Zero-point isotope shift between ⁸⁵Rb¹⁹F and ⁸⁷Rb¹⁹F

The ¹Σ⁺ state of ⁸⁵Rb¹⁹F, not rotating, is modelled in cm⁻¹ on the whole line by

H = −1.835086 d²/dx² + V, V = 18560y² − 1000y³ + 1600y⁴ − 400y⁵, y = 1 − e⁻ˣ < 1.

Here x = 1.3(r − 2.344) for a bond length r in Å, and the reduced mass 15.52483 u gives the kinetic coefficient K = 1.835086. V was fitted to CCSD(T)/def2-TZVPP energies from 2.08 to 2.79 Å (rms error 3 cm⁻¹ about its unrounded minimum) and made to keep a single well outside that range; the rounded numbers define H.

For ⁸⁷Rb¹⁹F (reduced mass 15.59034 u) V is the same and K = 1.827375. With E(K) the lowest eigenvalue, bound Δ = E(1.835086) − E(1.827375), and the rms spread of r in ⁸⁵Rb¹⁹F. All claims are about this model, not about experiment.

Bounds, including derived ones and any figure marked "at least", are rounded outwards (lower ones down, upper ones up). Percentages of Δ come from the printed bounds, and ⟨V⟩ is the printed upper bound less the kinetic energy.

Sturm's theorem gives V ≥ 18388y², a Morse curve, so at each K used below

E(K) ≥ √(18388K) − K/4.

This is 183.235 for ⁸⁵Rb¹⁹F and 182.851 for ⁸⁷Rb¹⁹F. The state exp(−px − be⁻ˣ) has kinetic energy Kp/2. For ⁸⁵Rb¹⁹F, p = 100.16 and b = 100.7 give 91.90111 and ⟨V⟩ ≈ 92.28200, so E ≤ 184.18311, with energy variance 0.9077. For ⁸⁷Rb¹⁹F, p = 100.46 and b = 101 give 91.78905 and ⟨V⟩ ≈ 92.00752, so E ≤ 183.79657, with energy variance 0.9077. From V ≥ 18400y² − 2, the next levels are at least 545.1 and 543.9. Temple's inequality subtracts 0.9077/360.92 and 0.9077/360.10, leaving the lower bounds 184.18058 and 183.79404.

Subtracting gives −0.6 ≤ Δ ≤ 1.4 with the Morse bound, which does not even fix the sign. But H is linear in K, so E(K) is concave, and the slope Δ/0.007711 lies between those of chords reaching a distance h further out on either side, to fictitious masses. Errors in E are then multiplied by 0.007711/h, while curvature costs more as h grows. With h = 0.3, the Morse formula gives E(2.135086) ≥ 197.607 and E(1.527375) ≥ 167.205, so

(197.607 − 184.18311)/0.3 ≤ Δ/0.007711 ≤ (183.79657 − 167.205)/0.3, or 0.345 ≤ Δ ≤ 0.427.

The table repeats this with three grades of bound on E, each also calculated at the fictitious masses. The last multiplies the trial state by a sextic in y (5 ms per mass), which gives [184.1823391, 184.1823392] and [183.7957417, 183.7957418] for the two real ones.

Δ from | Morse | Temple | Temple, 7 functions
subtraction | [−0.6, 1.4] | [0.3840, 0.3891] | [0.3865973, 0.3865975]
h = 0.9 | [0.33, 0.46] | [0.34, 0.46] | [0.34, 0.46]
h = 0.3 | [0.345, 0.427] | [0.371, 0.405] | [0.371, 0.405]
h = 0.07 | [0.27, 0.50] | [0.3822, 0.3911] | [0.3825, 0.3909]
h = 0.02 | [0.01, 0.76] | [0.3841, 0.3891] | [0.3851, 0.3881]
h = 0.004 | [−1.5, 2.3] | [0.381, 0.393] | [0.3859, 0.3873]

With the Morse bound, chords at h = 0.3 narrow the width from 517% of Δ to 21%. With Temple's, subtraction (1.3% of Δ) ties with the best chords (1.3%, at h = 0.02). With 7 functions, subtraction (5.2×10⁻⁵% of Δ) beats the best chords (0.36%, at h = 0.004). The table's best ends give 0.3865973 ≤ Δ ≤ 0.3865975 cm⁻¹. The harmonic rule √18560·(√1.835086 − √1.827375) = 0.388149 is too high by at least 0.0015; less the Morse term 0.007711/4 it is 0.386221, too low by at least 0.00037.

The slope dE/dK is ⟨−d²/dx²⟩. Chords to K = 1.835086 ± 0.002, with 11 functions, put it between 50.069 and 50.097, so Heisenberg's inequality gives Var x ≥ 1/(4·50.097). In the other direction, the sum rule Σₙ(Eₙ − E₀)|x₀ₙ|² = 1.835086 gives Var x ≤ 1.835086/(E₁ − E₀). From V ≥ 18400y² − 2, E₂ ≥ 905, and Lehmann's method with 10 functions proves E₁ − E₀ ≥ 365.585. Dividing by the scale 1.3 Å⁻¹, the rms spread of r in ⁸⁵Rb¹⁹F lies in [5.434, 5.450] pm. A grid solution has 5.442 pm, with 0.56% of the sum rule beyond n = 1 (both uncertified). The harmonic value 5.4239 pm is too low by at least 0.010 pm.

Gaps and ratios use the printed bounds unless stated. Intermediate decimals and uncertified values are each rounded from full precision.